¹³⁷Cs in the g7/2–d5/2–d3/2–h11/2–s1/2 shell model with a surface delta force, spin 5/2

¹³⁷Cs is modelled as five protons outside an inert ¹³²Sn core, in the finite basis of the orbits 0g7/2, 1d5/2, 1d3/2, 0h11/2 and 2s1/2 at ε = 0, 1, 2.4, 2.8 and 3 MeV. They interact only through the surface delta force −4πA δ(Ω₁₂), with all radial integrals set to 1 and A = 0.2 MeV. Bound E, the lowest of the 1,231 levels with spin I = 5/2 and either parity.

Bounds are rounded outwards (lower ones down, upper ones up). Gaps come from the printed numbers, and each set of other percentages is rounded to sum to 100%, counting any unlisted rest.

Some diagonal elements of the interaction V, in MeV:
g7/2–g7/2, J = 0, 2, 4, 6: −0.80, −0.19, −0.09, −0.05
g7/2–d5/2, J = 1…6: 0, −0.05, 0, −0.10, 0, −0.28
g7/2–d3/2, J = 2…5: −0.41, 0, −0.13, 0
d5/2–d5/2, J = 0, 2, 4: −0.60, −0.14, −0.06
d5/2–d3/2, J = 1…4: 0, −0.07, 0, −0.23
d3/2–d3/2, J = 0, 2: −0.40, −0.08
Between J = 0 pairs in g7/2, d5/2, d3/2, h11/2, s1/2, V ≈ [−0.80, −0.69, −0.57, −0.98, −0.40; −0.69, −0.60, −0.49, −0.85, −0.35; −0.57, −0.49, −0.40, −0.69, −0.28; −0.98, −0.85, −0.69, −1.20, −0.49; −0.40, −0.35, −0.28, −0.49, −0.20].

Average over all determinants of (g7/2)⁵. Pair counts times means of the unrounded V are 10·(−0.114) for g7/2–g7/2. With Σε = 0, this centroid, taken without regard to spin, is −1.14.

H is the sum over 10 pairs of V + (ε₁ + ε₂)/4, whose lowest eigenvalues are at least −2.456 (J = 0⁺), −0.938 (J = 2⁺), −0.407 (J = 4⁺) and −0.171 (J = 6⁺). So E ≥ 10·(−2.456) ≥ −24.56. By Sasaki's bound one pair state holds at most (5 − 1)/2 = 2 pairs, so filling the multiplets gives E ≥ 2·(−2.456) + 8·(−0.938) ≥ −12.42.

Minimizing ⟨H⟩ over two-body density matrices that obey necessary conditions gives a lower bound. Coupled to good angular momentum, the matrix has 160 entries, with ⟨I²⟩ = 35/4 (which fixes the spin only on average). D, Q and G require ⟨O†O⟩ ≥ 0 for O = aa, a†a† and a†a, and T1 and T2 require ⟨O†O + OO†⟩ ≥ 0 for a†a†a† and a†a†a, in blocks labelled by the rank and parity of O. Where a row's optimum clearly violates a block not yet imposed, one is named.
conditions | blocks, largest size | E ≥ | gap | violated eigenvalue | time
D | 17, 9 | −15.34 | 419% | G(1⁺): −0.55 | 40 ms
DQ | 34, 9 | −15.34 | 419% | G(1⁺): −0.55 | 70 ms
DG | 37, 14 | −3.34 | 44% | T2(3/2⁺): −0.016 | 0.2 s
DQG | 54, 14 | −3.34 | 44% | T2(3/2⁺): −0.016 | 0.2 s
+T1 | 81, 37 | −3.34 | 44% | T2(3/2⁺): −0.016 | 1 s
+T2 | 112, 118 | −3.23 | 41% | – | 12 s
From above, diagonalization in the better parity sector (6,682 states, 0.7 s) gives −1.93. So −3.23 ≤ E ≤ −1.93 MeV, with the lower bound from the +T2 row, whose own certificate isn't printed. Gaps to that upper bound are shares of 3.20 MeV, the depth of V's lowest eigenvalue.

In the trial state, the DQG certificate's squares make up its gap of 1.41 MeV (G 92%, D 8%). Of its 20 G blocks, these matter most. Listed, from unrounded values, are the lowest eigenvalue at the DQ optimum, the MeV lost if the block is dropped, its squares' value in the trial state, and the main transitions in its leading square.
block | eigenvalue | loss | value | transitions
(1⁺) | −0.55 | 1.0 | 0.32 | 44% h11/2→h11/2, 14% d3/2→d3/2, 10% g7/2→g7/2
(3⁺) | −0.47 | 0.42 | 0.35 | 80% h11/2→h11/2, 7% d5/2→d5/2, 5% s1/2→d5/2
(5⁺) | −0.47 | 0.37 | 0.08 | 89% h11/2→h11/2, 6% g7/2→g7/2
(2⁻) | −0.41 | 0.075 | 0.004 | 96% h11/2→g7/2
(2⁺) | −0.44 | 0.038 | 0.17 | 19% d3/2→g7/2, 17% d3/2→d5/2, 17% s1/2→d3/2
(3⁻) | −0.30 | 0.023 | 0.11 | 59% h11/2→d5/2, 27% h11/2→g7/2, 13% d5/2→h11/2
(4⁺) | −0.44 | 0.021 | 0.12 | 33% d5/2→g7/2, 25% s1/2→g7/2, 24% d3/2→d5/2
(4⁻) | −0.22 | 0.016 | 0.07 | 27% h11/2→d3/2, 24% h11/2→d5/2, 23% h11/2→g7/2

The orbits' occupations (uncertified), and the number of pairs in the fullest J = 0 state:
optimum | g7/2 | d5/2 | d3/2 | h11/2 | s1/2 | pairs
DQ | 2.13 | 0.94 | 0.46 | 1.26 | 0.21 | 6.95
DQG | 3.99 | 0.59 | 0.11 | 0.27 | 0.04 | 1.82
+T1 | 3.99 | 0.59 | 0.11 | 0.27 | 0.04 | 1.82
+T2 | 3.96 | 0.60 | 0.11 | 0.29 | 0.04 | 1.82
diagonalization | 3.48 | 1.24 | 0.08 | 0.17 | 0.03 | 1.53

With ⟨H⟩ ≤ −1.93 added, the last rung proves that the lowest state has, on average, 1.97 to 5.00 nucleons in g7/2, 0.00 to 2.43 in d5/2, 0.00 to 0.98 in d3/2, 0.00 to 1.33 in h11/2 and 0.00 to 0.63 in s1/2.